The third gap of the optical superlattice −0.5 cos 2x + cos 4x

An atom on the infinite line has H = −d²/dx² + V with V = −0.5 cos 2x + cos 4x, of period π, in recoil units. Bound the gap between bands 3 and 4.

Bounds are rounded outwards (lower ones down, upper ones up). Percentages, and bounds on the gap for this V, come from the printed numbers.

V is even, so by Floquet theory gap n lies between the levels aₙ and bₙ that grow out of cos nx and sin nx. Here they are a₃ and b₃, of antiperiod π. Subdividing the period proves V ≥ v = −1.04, against −1.5 from the amplitudes alone.

a₃ is the second level among cos x, cos 3x, cos 5x, …, where
V cos x = −0.25 cos x + 0.25 cos 3x + 0.5 cos 5x
V cos 3x = 0.25 cos x − 0.25 cos 5x + 0.5 cos 7x
V cos 5x = 0.5 cos x − 0.25 cos 3x − 0.25 cos 7x + 0.5 cos 9x
V cos 7x = 0.5 cos 3x − 0.25 cos 5x − 0.25 cos 9x + 0.5 cos 11x
Twice the mean of f(H − E)g, for f and g up to cos 7x, is the matrix

  [0.75 − E, 0.25, 0.5, 0]
  [0.25, 9 − E, −0.25, 0.5]
  [0.5, −0.25, 25 − E, −0.25]
  [0, 0.5, −0.25, 49 − E]

At E = 8.99798 its pivots in Gaussian elimination (exact in sign) are −8.25, 0.00960, 10.3 and −0.00983. As two are negative, min–max gives a₃ < 8.99798. On the omitted waves H − E ≥ q² + v − E, where q ≥ 9 is the wave number. So the Schur complement is at least the matrix minus Σ uuᵀ/(q² + v − E), with u each wave's column of couplings. For the lower bound take E = 8.99797:

omitted | u | denominator
cos 9x | (0, 0, 0.5, −0.25) | 81 − 1.04 − 8.99797 = 70.96203
cos 11x | (0, 0, 0, 0.5) | 121 − 1.04 − 8.99797 = 110.96203

The entries that change are
(3, 3): 16.00203 − 0.25/70.96203 ≈ 15.998507
(3, 4): −0.25 + 0.125/70.96203 ≈ −0.248238
(4, 4): 40.00203 − 0.0625/70.96203 − 0.25/110.96203 ≈ 39.998896

The pivots become −8.25, 0.00961, 10.3 and 0.0431. As only one is negative, a₃ ≥ 8.99797.

b₃ is the second level among sin x, sin 3x, sin 5x, …, where
V sin x = 0.25 sin x − 0.75 sin 3x + 0.5 sin 5x
V sin 3x = −0.75 sin x − 0.25 sin 5x + 0.5 sin 7x
V sin 5x = 0.5 sin x − 0.25 sin 3x − 0.25 sin 7x + 0.5 sin 9x
V sin 7x = 0.5 sin 3x − 0.25 sin 5x − 0.25 sin 9x + 0.5 sin 11x
Up to sin 7x the matrix is

  [1.25 − E, −0.75, 0.5, 0]
  [−0.75, 9 − E, −0.25, 0.5]
  [0.5, −0.25, 25 − E, −0.25]
  [0, 0.5, −0.25, 49 − E]

At E = 9.06032 its pivots are −7.81, 0.0117, 8.38 and −0.0279. As two are negative, b₃ < 9.06032. For the lower bound take E = 9.06031:

omitted | u | denominator
sin 9x | (0, 0, 0.5, −0.25) | 81 − 1.04 − 9.06031 = 70.89969
sin 11x | (0, 0, 0, 0.5) | 121 − 1.04 − 9.06031 = 110.89969

The entries that change are
(3, 3): 15.93969 − 0.25/70.89969 ≈ 15.936164
(3, 4): −0.25 + 0.125/70.89969 ≈ −0.248237
(4, 4): 39.93969 − 0.0625/70.89969 − 0.25/110.89969 ≈ 39.936554

The pivots become −7.81, 0.0117, 8.38 and 0.0216. As only one is negative, b₃ ≥ 9.06031.

So 0.06233 ≤ b₃ − a₃ ≤ 0.06235. With other numbers of waves in each sector:

waves | a₃ | b₃ | uncertainty/gap | time
2 | [8.997, 9.008] | [9.059, 9.072] | 39% | 2 ms
3 | [8.9978, 9.0042] | [9.0601, 9.0665] | 21% | 3 ms
4 | [8.9979766, 8.9979785] | [9.0603132, 9.0603158] | 0.0072% | 2 ms
5 | [8.99797666, 8.99797701] | [9.06031332, 9.06031367] | 0.0011% | 2 ms
6 | [8.99797666, 8.99797667] | [9.06031332, 9.06031333] | 3.2×10⁻⁵% | 2 ms

The gap therefore lies in [0.06233665, 0.06233667].

Perturbatively, a₃ − b₃ is about twice the amplitude for scattering from wave number −3 to 3. Keeping only forward steps:
−3 → −1 → 1 → 3: (−0.25)×(−0.25)×(−0.25)/(8×8) ≈ −0.0002441
−3 → −1 → 3: (−0.25)×0.5/8 ≈ −0.01563
−3 → 1 → 3: 0.5×(−0.25)/8 ≈ −0.01563
Twice their sum is about −0.0630, which is 1.01 times the true value.

Changing one amplitude:

amplitude of cos 4x | a₃ − b₃
−1 | [0.0614, 0.0615]
0 | [−0.000488, −0.000487]
0.5 | [−0.0317, −0.0316]
1 | [−0.0624, −0.0623]
2 | [−0.121, −0.120]
3 | [−0.174, −0.173]

The change of sign proves that gap 3 closes for some amplitude between −1 and 0.